Rotational levels of ¹²C³²S up to J = 80

For the ¹Σ⁺ state of ¹²C³²S, let ρ = r/(1.544 Å) > 0 be the scaled bond length and z = 1 − 1/ρ. At rotational quantum number J, in cm⁻¹,

H_J = 0.8105(−d²/dρ² + J(J + 1)/ρ²) + V, V = 507000z² − 450000z³ − 670000z⁴ + 20000z⁵ + 13000000z⁶.

The constant B = 0.8105 belongs to the reduced mass 8.7252 u. V was fitted to CCSD(T)/def2-TZVPP energies from 1.34 to 1.83 Å (rms error 6 cm⁻¹ about its unrounded minimum) and made to keep a single well outside that range; the rounded numbers define H_J.

Bound the lowest eigenvalue E(J) for J ≤ 80, and the rotational constant B₀ = 0.8105⟨1/ρ²⟩ of the J = 0 state. All claims are about this model, not about experiment.

Bounds, including the coefficients of linear ones, the range of B₀'s percentage change and any figure marked "at least", are rounded outwards (lower ones down, upper ones up). Gaps and percentages come from the printed numbers.

By Sturm's theorem V ≥ 404600(z − 0.0003)² − 0.2 for all z < 1. The right side is Kratzer's potential, 404600/ρ² − 808957.2/ρ + 404357.1. Its 1/ρ² term joins the centrifugal one, leaving a Coulomb problem at any J. With g = 404600/0.8105 = 499198.026 and n = ½ + √(g + (J + ½)²),

E(J) ≥ 404600·0.9997²·(1 − g/n²) − 0.2.

At J = 0, n = 707.039649 and E ≥ 571; at J = 80, n = 711.610593 and E ≥ 5742. The curve 404000(z − 0.0002)² − 1, also under V and with its own g = 498457.742, gives a lower bound β on the next level when n is raised by 1.

Trial functions ρ^p exp(−bρ) have rational moments. For J = 0 take p = 788.7 and b = 787, so that (1577.4 − k)⟨zᵏ⁺¹⟩ = (3.4 − 2k)⟨zᵏ⟩ + k⟨zᵏ⁻¹⟩ and ⟨z⟩ = 0.00216, ⟨z²⟩ = 0.000636271, ⟨z³⟩ = 2.494×10⁻⁶, ⟨z⁴⟩ = 1.21×10⁻⁶, ⟨z⁵⟩ = 2.81×10⁻⁹ and ⟨z⁶⟩ = 3.83×10⁻⁹. The kinetic energy is 0.8105·787²/1576.4 = 318.446 and ⟨V⟩ = 322.589 − 1.122 − 0.810 + 6×10⁻⁵ + 0.050. The sum ε, rounded up below, is an upper bound, and with the variance σ² Temple's lower bound is ε − σ²/(β − ε).

J | Kratzer's bound | p | b | ε | σ² | β | Temple's bound
0 | 571 | 788.7 | 787 | 639.16 | 310 | 1709 | 638.86
20 | 910 | 789.2 | 787 | 978.12 | 307 | 2047 | 977.82
40 | 1892 | 787.7 | 784 | 1960.12 | 313 | 3025 | 1959.81
60 | 3508 | 786.3 | 780 | 3577.55 | 316 | 4634 | 3577.24
80 | 5742 | 781.8 | 772 | 5817.84 | 328 | 6859 | 5817.52

At J = 80 the gap between the bounds, relative to the rotational energy 5179, is 1.5% with Kratzer's curve (300 ms) and 0.0062% with Temple's (60 ms, given β). Mixing in the powers ρ^(p−2) to ρ^(p+2) gives [5817.75082, 5817.75093], or 2.1×10⁻⁶% (4 ms, given β, p and b), and with ρ^(p−4) to ρ^(p+4) the gap is 1.9×10⁻⁷% (6 ms). Those nine functions give 639.07191 ≤ E(0) ≤ 639.07192, 978.03160 ≤ E(20) ≤ 978.03161, 1960.02932 ≤ E(40) ≤ 1960.02933, 3577.46138 ≤ E(60) ≤ 3577.46139 and 5817.75090 ≤ E(80) ≤ 5817.75091.

H_J is linear in λ = J(J + 1), so E is a minimum of linear functions and concave in λ. It lies above the chord from λ = 0 to 6480, and below the line given by the J = 0 trial function, whose ⟨1/ρ²⟩ is 1574²/(1577.4·1576.4). For all 81 values of J at once,

639.07 + 0.799178λ ≤ E(J) ≤ 639.16 + 0.807522λ.

At J = 40 (λ = 1640) this reads 1949.72192 ≤ E ≤ 1963.49608. The chord loses 10 there, against 68 for Kratzer's curve.

B₀ is the slope at λ = 0, so it lies between the slopes of the chords on either side. The operator is just as well defined for the unphysical λ = ±¼. Thirteen functions give E ≥ 638.870015326 at λ = −¼, E ≤ 639.071913585 at 0 and E ≥ 639.273811679 at ¼, so 0.80759237 ≤ B₀ ≤ 0.80759304. Zero-point motion thus changes the rotational constant of ¹²C³²S by −0.3588% to −0.3586%. Dunham's first-order estimate, with ω = 2√(0.8105·507000) and a₁ = −450000/507000 − 2, is B + 3B²(1 + a₁)/ω = 0.80759851, too high by at least 5.4×10⁻⁶.

Concavity also makes the rigid rotor E(0) + B₀λ an upper bound. Its certified excess, beside the usual centrifugal estimate (0.8105²/507000)λ², is:

J | excess | estimate
20 | [0.22909, 0.22940] | 0.228558
40 | [3.4940, 3.4952] | 3.48486
60 | [17.3985, 17.4011] | 17.3564
80 | [54.5195, 54.5240] | 54.406

At J = 80 the estimate is too low by at least 0.11.

Gaps and ratios use the printed bounds unless stated. Intermediate decimals and uncertified values are each rounded from full precision.